The transverse-field Ising model on a ring of 8 with one edge capped, at Γ = 1

With Pauli matrices on 9 sites, H = C − Γ Σ Xᵢ and C = Σ J ZᵢZⱼ over 10 bonds:
J = 2 on 1–9, 2–9
J = 1 on 1–2, 1–8, 2–3
J = −1 on 3–4, 4–5, 5–6, 6–7, 7–8
Bound the lowest energy E₀.

Bounds are rounded outwards (lower ones down, upper ones up), and the values g(b) are rounded down before they are summed. Errors come from the printed bounds.

C is least, −10, in 2 configurations, such as {1,2} down, which frustrates 1–2. So −10 − 9×1 = −19 ≤ E₀ ≤ −10. Give each site half of its bonds' energy, of size at most ½Σ|J|. Xᵢ anticommutes with that, so E₀ ≥ −6×√(1² + 1²) − 3×√(1² + 2²) ≥ −15.194.

No off-diagonal element is positive, so E₀ ≥ min Hψ/ψ over configurations, for any ψ > 0 (Barta). Take ψ = r^(C/2) with r = 0.704. If flipping site i raises C by 2bᵢ, then Hψ/ψ = Σ g(bᵢ) with g(b) = −b/2 − 0.704ᵇ, which is at least −2.246 at b = 4, −1.496 at 2, −1 at 0, −1.018 at −2, −2.072 at −4. The worst configuration at each value of C:
C | configurations | down spins of the worst | Hψ/ψ
−10 | 2 | {1,2} | g(4) + 8g(2) ≥ −14.214
−6 | 70 | {1} | g(4) + 5g(2) + 2g(0) + g(−2) ≥ −12.744
−2 | 212 | {3…8} | 6g(2) + 2g(−2) + g(−4) ≥ −13.084
2 | 140 | {} | 4g(2) + 2g(0) + 3g(−4) ≥ −14.2
6 | 74 | {4} | 2g(2) + 2g(0) + 2g(−2) + 3g(−4) ≥ −13.244
10 | 14 | {4,6} | 2g(0) + 4g(−2) + 3g(−4) ≥ −12.288
So Barta's bound is E₀ ≥ −14.214.

The eigenvector certifies −12.36107 ≤ E₀ ≤ −12.36106. It has mean X ≈ 0.60, and weight ≈ 0.42 on the 2 minima of C. Optimized Barta and Rayleigh bounds, with sizes counted after symmetry, and errors from that upper end relative to the 2.36106 that it gains below −10:
  log ψ ∝ C (1 parameter): −14.209 (78%) and −12.011 (15%)
  a weight per bond (6 parameters, 0.1 s): −13.321 (41%) and −12.096 (11%)
  + ZᵢZⱼ at distance 2 (11 parameters, 0.1 s): −12.705 (15%) and −12.293 (2.9%)
  + all ZᵢZⱼ (20 parameters): −12.533 (7.3%) and −12.346 (0.64%)
  + any function of each bᵢ (21 parameters, 0.1 s): −12.520 (6.7%) and −12.348 (0.55%)
Minimizing ⟨H⟩ subject only to ⟨O†O⟩ ≥ 0 needs no enumeration. It gives −12.734 (16%; 65 moments) with O spanned by 1 and single Paulis, −12.733 (16%; 119 moments) with bond ZZ too and −12.397 (1.5%; 625 moments, 0.7 s) with all bond strings.

The two simple lower bounds at other fields, each retuned, with wC shared out among the sites and the rest bounded by C's minimum:
Γ | w | anticommutation ≥ | r | Barta ≥ | E₀ ≤
0.25 | 0.3 | −11.30 | 0.503 | −10.53 | −10.13
3 | 1 | −29.80 | 0.8594 | −29.37 | −28.19
10 | 1 | −90.90 | 0.9522 | −90.77 | −90.38